Intensity-dependent Rabi model with a Kerr term: bounds on ⟨σz⟩

A doublet (σz = ±1, σ₊ = σ₋† = |↑⟩⟨↓|) couples to an untruncated oscillator a. In units of a's quantum,
H = a†a + 2.5σz + 0.25a†²a² + 0.6(a√(a†a) + √(a†a)a†)(σ₊ + σ₋).
Enclose ⟨σz⟩ in the lowest of the states that H connects to |0,↑⟩ (no quanta).

Bounds are rounded outwards (lower ones down, upper ones up), and pivots are rounded down. Widths come from the printed numbers.

a√(a†a)σ₋ annihilates |0,↑⟩, and √(a†a)a†σ₋ and √(a†a)a†σ₊ alternately generate |0,↑⟩, |1,↓⟩, |2,↑⟩, |3,↓⟩, |4,↑⟩, …. In this chain d(n) = ⟨n|H|n⟩ and β(n) = ⟨n−1|H|n⟩², counting sites from 0.
|2j,↑⟩: d(2j) = 2j + 2.5 + 0.25(2j)(2j−1) = j² + 1.5j + 2.5, β(2j) = 0.36(2j)².
|2j+1,↓⟩: d(2j+1) = (2j+1) − 2.5 + 0.25(2j+1)(2j) = j² + 2.5j − 1.5, β(2j+1) = 0.36(2j+1)².
Thus d = 2.5, −1.5, 5, 2, 9.5, 7.5, 16, 15, … and β = 0, 0.36, 1.44, 3.24, 5.76, 9, 12.96, 17.64, ….

The lowest state is a trial state for H + εσz, whose lowest level therefore obeys E(ε) ≤ E(0) + ε⟨σz⟩. So E(0) is needed from above, and E(±ε) from below. The state ψ = (28, −200, 41, −23, 5, −2) has Σψ² = 43023 and Σdψ² = 1960 − 60000 + 8405 + 1058 + 237.5 + 30 = −48309.5, and the links subtract 2(5600√0.36 + 8200√1.44 + 943√3.24 + 115√5.76 + 10√9) ≥ 30406.8, so ⟨H⟩ ≤ (−48309.5 − 30406.8)/43023 ≤ −1.8296. Its own value of σz, (784 − 40000 + 1681 − 529 + 25 − 4)/43023 ≈ −0.884, is no bound.

For ε = 0.05, d(2j) = j² + 1.5j + 2.55 and d(2j+1) = j² + 2.5j − 1.55. For any weight q > 0, a link can lower the energy by at most qψ(n)² + (β/q)ψ(n−1)², by a completed square. So H ≥ diag R, with R(n) = d(n) − q(n) − β(n+1)/q(n+1) and q(0) = 0. The weights q(2j) = 2(2j) and q(2j+1) = 2j+1 give
R(2j) = j² + 1.5j + 2.55 − 2(2j) − 0.36(2j+1) = j² − 3.22j + 2.19,
R(2j+1) = j² + 2.5j − 1.55 − (2j+1) − 0.18(2j+2) = j² + 0.14j − 2.91.
Beyond site 5, R(n) ≥ R(6) = 1.53 ≥ x = −1.8742, so there the pivots of H − x, eliminated inwards by p(n) = d(n) − x − β(n+1)/p(n+1), are at least q(n). From q(6) = 12, rounding down:
p(5): 9.3242 − 12.96/12 → 8.2442
p(4): 11.4242 − 9/8.2442 → 10.3325
p(3): 3.8242 − 5.76/10.3325 → 3.2667
p(2): 6.9242 − 3.24/3.2667 → 5.9323
p(1): 0.3242 − 1.44/5.9323 → 0.0814
p(0): 4.4242 − 0.36/0.0814 → 0.0015
All are positive, so E(0.05) ≥ −1.8742.

For ε = −0.05, d(2j) = j² + 1.5j + 2.45 and d(2j+1) = j² + 2.5j − 1.45. The same q gives R(2j) = j² − 3.22j + 2.09 and R(2j+1) = j² + 0.14j − 2.81. Beyond site 5, R(n) ≥ R(6) = 1.43 ≥ x = −1.7857, and from q(6) = 12:
p(5): 9.3357 − 12.96/12 → 8.2557
p(4): 11.2357 − 9/8.2557 → 10.1455
p(3): 3.8357 − 5.76/10.1455 → 3.2679
p(2): 6.7357 − 3.24/3.2679 → 5.7442
p(1): 0.3357 − 1.44/5.7442 → 0.085
p(0): 4.2357 − 0.36/0.085 → 0.0004
So E(−0.05) ≥ −1.7857.

Hence ⟨σz⟩ ≥ (−1.8742 + 1.8296)/0.05 = −0.892 and ⟨σz⟩ ≤ (−1.8296 + 1.7857)/0.05 = −0.878. With more digits in the energies:
last site kept | ε | lower | upper | width/range of σz
2 | ±0.1 | −1.27 | −0.50 | 0.39
2 | ±0.01 | −4.65 | 2.89 | 3.8
2 | ±0.001 | −38.6 | 36.8 | 38
5 | ±0.1 | −0.8890 | −0.8795 | 0.0048
5 | ±0.01 | −0.893 | −0.875 | 0.0090
5 | ±0.001 | −0.97 | −0.80 | 0.085
9 | ±0.1 | −0.8882 | −0.8803 | 0.0040
9 | ±0.01 | −0.88478 | −0.88399 | 4.0e-4
9 | ±0.001 | −0.884425 | −0.884345 | 4.0e-5

The curvature −E″(0) ≈ 0.077 adds about 0.077|ε| to the width at small ε, while errors in the energies are divided by |ε|. From the row with last site 9 and ε = ±0.001, −0.884425 ≤ ⟨σz⟩ ≤ −0.884345.